Local energies for the spin-1 XXZ model on an open chain of four sites

The bonds ⟨ij⟩ are 1–2, 2–3, 3–4. H = Σ J [SᵢˣSⱼˣ + SᵢʸSⱼʸ + Δ SᵢᶻSⱼᶻ], in the sector whose total Sᶻ is N below its maximum. Enclose the lowest eigenvalue E₀ for
  (a) N = 4; J = 2; Δ = 1
  (b) N = 4; J = 2 on 2–3 and 6 elsewhere; Δ = 1
  (c) N = 4; J = 2; Δ = −1/2

Bounds are rounded outwards (lower ones down, upper ones up). Percentages come from the rounded numbers as printed.

(a) Turn sites 1 and 3 by π about z, which reverses the sign of the transverse terms (Marshall). Label each site by its number m of steps down from Sᶻ = 1, and write each coefficient as ψ times the root of the product of the binomial coefficients C(2, m). No off-diagonal element is positive, so by Perron–Frobenius some ground state is nonnegative and has every symmetry. Up to the site permutation (1 4)(2 3), and flipping all spins, the amplitudes (with their weights) are ψ₁ on 2200 (2), ψ₂ on 2110 (8), ψ₃ on 2101 (16), ψ₄ on 2020 (2), ψ₅ on 2011 (16), ψ₆ on 2002 (2), ψ₇ on 1201 (8), ψ₈ on 1111 (16). The weight w counts the configurations that share an amplitude, times that product. H is symmetric for the squared norm Σ wψ², and ⟨H⟩ = Σ wψ(Hψ)/Σ wψ². On the amplitudes, H acts as
  (Hψ)₁ = 2ψ₁ − 4ψ₂
  (Hψ)₂ = −ψ₁ − 4ψ₃ − ψ₄
  (Hψ)₃ = −2ψ₂ − 2ψ₅ − 2ψ₇
  (Hψ)₄ = −4ψ₂ − 6ψ₄ − 8ψ₅
  (Hψ)₅ = −2ψ₃ − ψ₄ − 2ψ₅ − ψ₆ − 4ψ₈
  (Hψ)₆ = −8ψ₅ − 2ψ₆
  (Hψ)₇ = −4ψ₃ − 2ψ₇ − 4ψ₈
  (Hψ)₈ = −4ψ₅ − 2ψ₇
The row sums are −2, −6, −6, −18, −10, −10, −10, −6, so E₀ ≥ −18 (Gershgorin).

For any positive ψ, the lowest level is a weighted average of the entry-by-entry ratios Hψ/ψ, as the overlap of ψ with that nonnegative ground state shows. So the least ratio is a lower bound (Barta), while ⟨H⟩ is an upper bound. ψ = (1, 1, 1, 5, 2, 2, 1, 1) gives Hψ = (−2, −10, −8, −50, −17, −20, −10, −10), with ratios −2, −10, −8, −10, −8.5, −10, −10, −10. The least gives E₀ ≥ −10, and ⟨H⟩ = (−4 − 80 − 128 − 500 − 544 − 80 − 80 − 160)/(2 + 8 + 16 + 50 + 64 + 8 + 8 + 16) = −394/43 ≤ −9.1627.

ψ = (2, 4, 4, 20, 7, 8, 5, 4) gives Hψ = (−12, −38, −32, −192, −66, −72, −42, −38), with ratios of about −6, −9.5, −8, −9.6, −9.43, −9, −8.4, −9.5. The least gives E₀ ≥ −48/5 = −9.6, and ⟨H⟩ = (−48 − 1216 − 2048 − 7680 − 7392 − 1152 − 1680 − 2432)/(8 + 128 + 256 + 800 + 784 + 128 + 200 + 256) = −9.2375.

Hence −9.6 ≤ E₀ ≤ −9.2375, a gap of 11% of the trial energy's depth below the best unsymmetrized configuration (at −6). Numerically (uncertified) E₀ ≈ −9.2915, so the lower bound has 85% of the slack.

(b) Now
  (Hψ)₁ = 10ψ₁ − 4ψ₂
  (Hψ)₂ = −ψ₁ − 12ψ₃ − ψ₄
  (Hψ)₃ = −6ψ₂ − 2ψ₅ − 6ψ₇
  (Hψ)₄ = −4ψ₂ − 14ψ₄ − 24ψ₅
  (Hψ)₅ = −2ψ₃ − 3ψ₄ − 6ψ₅ − 3ψ₆ − 12ψ₈
  (Hψ)₆ = −24ψ₅ − 10ψ₆
  (Hψ)₇ = −12ψ₃ − 2ψ₇ − 4ψ₈
  (Hψ)₈ = −12ψ₅ − 2ψ₇
The row sums are 6, −14, −14, −42, −26, −34, −18, −14, so E₀ ≥ −42.

ψ = (1, 1, 1, 5, 2, 3, 1, 1) gives Hψ = (6, −18, −16, −122, −50, −78, −18, −26), with ratios 6, −18, −16, −24.4, −25, −26, −18, −26. The least gives E₀ ≥ −26, and ⟨H⟩ = (12 − 144 − 256 − 1220 − 1600 − 468 − 144 − 416)/(2 + 8 + 16 + 50 + 64 + 18 + 8 + 16) = −2118/91 ≤ −23.2747.

ψ = (1, 2, 2, 19, 8, 13, 2, 4) gives Hψ = (2, −44, −40, −466, −196, −322, −44, −100), with ratios of about 2, −22, −20, −24.53, −24.5, −24.77, −22, −25. The least gives E₀ ≥ −25, and ⟨H⟩ = (4 − 704 − 1280 − 17708 − 25088 − 8372 − 704 − 6400)/(2 + 32 + 64 + 722 + 1024 + 338 + 32 + 256) ≤ −24.3935.

Hence −25 ≤ E₀ ≤ −24.3935, a gap of 5.8% of the trial energy's depth below the best unsymmetrized configuration (at −14). Numerically E₀ ≈ −24.4671, so the lower bound has 88% of the slack.

(c) Now
  (Hψ)₁ = −ψ₁ − 4ψ₂
  (Hψ)₂ = −ψ₁ − 4ψ₃ − ψ₄
  (Hψ)₃ = −2ψ₂ − 2ψ₅ − 2ψ₇
  (Hψ)₄ = −4ψ₂ + 3ψ₄ − 8ψ₅
  (Hψ)₅ = −2ψ₃ − ψ₄ + ψ₅ − ψ₆ − 4ψ₈
  (Hψ)₆ = −8ψ₅ + ψ₆
  (Hψ)₇ = −4ψ₃ + ψ₇ − 4ψ₈
  (Hψ)₈ = −4ψ₅ − 2ψ₇
The row sums are −5, −6, −6, −9, −7, −7, −7, −6, so E₀ ≥ −9.

ψ = (3, 4, 4, 6, 5, 5, 4, 4) gives Hψ = (−19, −25, −26, −38, −30, −35, −28, −28), with ratios of about −6.33, −6.25, −6.5, −6.33, −6, −7, −7, −7. The least gives E₀ ≥ −7, and ⟨H⟩ = (−114 − 800 − 1664 − 456 − 2400 − 350 − 896 − 1792)/(18 + 128 + 256 + 72 + 400 + 50 + 128 + 256) = −706/109 ≤ −6.4770.

ψ = (10, 13, 14, 20, 17, 18, 16, 16) gives Hψ = (−62, −86, −92, −128, −113, −118, −104, −100), with ratios of about −6.2, −6.62, −6.57, −6.4, −6.65, −6.56, −6.5, −6.25. The least gives E₀ ≥ −113/17 ≥ −6.6471, and ⟨H⟩ = (−1240 − 8944 − 20608 − 5120 − 30736 − 4248 − 13312 − 25600)/(200 + 1352 + 3136 + 800 + 4624 + 648 + 2048 + 4096) ≤ −6.4959.

Hence −6.6471 ≤ E₀ ≤ −6.4959, a gap of 2.8% of the trial energy's depth below the best unsymmetrized configuration (at −1). Numerically E₀ ≈ −6.4991, so the lower bound has 98% of the slack.